Ground-state bootstrap of three planar rotors with antiferromagnetic coupling

The angles φⱼ have period 2π, and nⱼ = −i ∂/∂φⱼ has no cut-off. H = n₁² + 2n₂² + n₃² + V, with
  V = 2 cos φ₁ + 2 cos φ₂ + 2 cos φ₃ + 3 cos(φ₁ − φ₃) + 3 cos(φ₂ − φ₃).
Bound the ground energy E₀ on both sides.

Bounds, including derived ones, are rounded outwards (lower ones down, upper ones up). Gaps and growth factors come from the printed numbers.

The ground state is invariant under (φ₁, φ₂, φ₃) → (−φ₁, −φ₂, −φ₃). For an angle θ, write i[H, θ] = 2κm with [θ, m] = i, and V′ = i[m, V]. The stationarity of m sin tθ is the recursion 2κt⟨m cos tθ m⟩ = ⟨V′ sin tθ⟩ − ½κt³⟨cos tθ⟩. For instance, at t = 1:
  θ = φ₁: κ = 1, m = n₁, V′ = −2 sin φ₁ − 3 sin(φ₁ − φ₃)
    ⟨m cos θ m⟩ = −0.5 − 0.25⟨cos φ₁⟩ − 0.75⟨cos φ₃⟩ + 0.5⟨cos 2φ₁⟩ + 0.75⟨cos(2φ₁ − φ₃)⟩
  θ = φ₁ − φ₃: κ = 2, m = 0.5n₁ − 0.5n₃, V′ = −sin φ₁ + sin φ₃ − 3 sin(φ₁ − φ₃) − 1.5 sin(φ₂ − φ₃)
    ⟨m cos θ m⟩ = (−6 − 2⟨cos φ₁⟩ − 2⟨cos φ₃⟩ − 4⟨cos(φ₁ − φ₃)⟩ − 3⟨cos(φ₁ − φ₂)⟩ + 2⟨cos(2φ₁ − φ₃)⟩ + 2⟨cos(φ₁ − 2φ₃)⟩ + 6⟨cos(2φ₁ − 2φ₃)⟩ + 3⟨cos(φ₁ + φ₂ − 2φ₃)⟩)/16
  θ = φ₂: κ = 2, m = n₂, V′ = −2 sin φ₂ − 3 sin(φ₂ − φ₃)
    ⟨m cos θ m⟩ = −0.25 − 0.25⟨cos φ₂⟩ − 0.375⟨cos φ₃⟩ + 0.25⟨cos 2φ₂⟩ + 0.375⟨cos(2φ₂ − φ₃)⟩

For a real periodic F, H is the local energy ε = (H exp F)/exp F plus a positive form in the operators ∂ⱼ − ∂ⱼF. Take
  F = −0.63 cos φ₁ − 0.46 cos φ₂ − 0.17 cos φ₃ − 0.59 cos(φ₁ − φ₃) − 0.47 cos(φ₂ − φ₃)
  ∂₁F = 0.63 sin φ₁ + 0.59 sin(φ₁ − φ₃)
  ∂₂F = 0.46 sin φ₂ + 0.47 sin(φ₂ − φ₃)
  ∂₃F = 0.17 sin φ₃ − 0.59 sin(φ₁ − φ₃) − 0.47 sin(φ₂ − φ₃)
  ε = −1.10395 + 1.2697 cos φ₁ + 1.0001 cos φ₂ + 1.0259 cos φ₃ + 0.19845 cos 2φ₁ + 1.82 cos(φ₁ − φ₃) − 0.2773 cos(φ₁ − φ₂) + 0.2116 cos 2φ₂ + 1.59 cos(φ₂ − φ₃) + 0.01445 cos 2φ₃ + 0.3717 cos(2φ₁ − φ₃) + 0.1003 cos(φ₁ − 2φ₃) + 0.4324 cos(2φ₂ − φ₃) + 0.0799 cos(φ₂ − 2φ₃) + 0.3481 cos(2φ₁ − 2φ₃) + 0.2773 cos(φ₁ + φ₂ − 2φ₃) + 0.33135 cos(2φ₂ − 2φ₃)
A sum of squares proves ε ≥ −4.53, so E₀ ≥ −4.53.

At level L, an operator O combines products of up to L of V's exponentials, and of up to L − 1 with one nⱼ. Every state has ⟨O†O⟩ ≥ 0, and the ground state is stationary and has ⟨O†[H, O]⟩ ≥ 0 too. The least and greatest ⟨H⟩ that they allow bound E₀, by exactly checked semidefinite duals. The gap is from the lower bound to the best trial energy, relative to the energy gained from V, −E₀ ≈ 3.75.

L | operators | lower, from ⟨O†O⟩ alone | lower | upper | gap | seconds
1 | 14 | −4.33 | −4.18 | none | 0.11 | 0.07
2 | 78 | −3.808 | −3.769 | −2.39 | 0.0040 | 12

Trial states give E₀ ≤ −3.26 (a product state) and E₀ ≤ −3.754 (all |nⱼ| ≤ 9). With constraints left out at level 2:

restriction | lower | distance from the best trial energy grows by
⟨O†[H, O]⟩ ≥ 0 only at level 1, stationarity kept | −3.804 | ×3.3
no new operator uses φ₁ | −3.786 | ×2.1
no new operator uses φ₂ | −3.792 | ×2.5

The constraints bound other means too. The last two columns are uncertified.

mean of | certified at level 2, with ⟨H⟩ ≤ the trial energy | an optimum of ⟨O†O⟩ ≥ 0 at level 1 | product state
cos(φ₁ − φ₃) | [−0.704, −0.675] | −0.68 | −0.65
cos(φ₂ − φ₃) | [−0.659, −0.630] | −0.65 | −0.59
cos φ₁ | [−0.744, −0.712] | −0.69 | −0.83
cos φ₂ | [−0.675, −0.636] | −0.63 | −0.76

O = 0.8 sin φ₁ + 0.3 sin φ₂ − sin φ₃ − 0.1 sin(φ₁ − φ₃) has zero mean, ⟨O[H, O]⟩ ≤ 1.107 and ⟨O²⟩ ≥ 1.269, so E₁ − E₀ ≤ 0.873 (diagonalization gives 0.705). The harmonic approximation min V + ½Σω, with min V ≈ −8 and ω ≈ 0.72, 3.54, 5.00, gives −3.37, which is provably too high.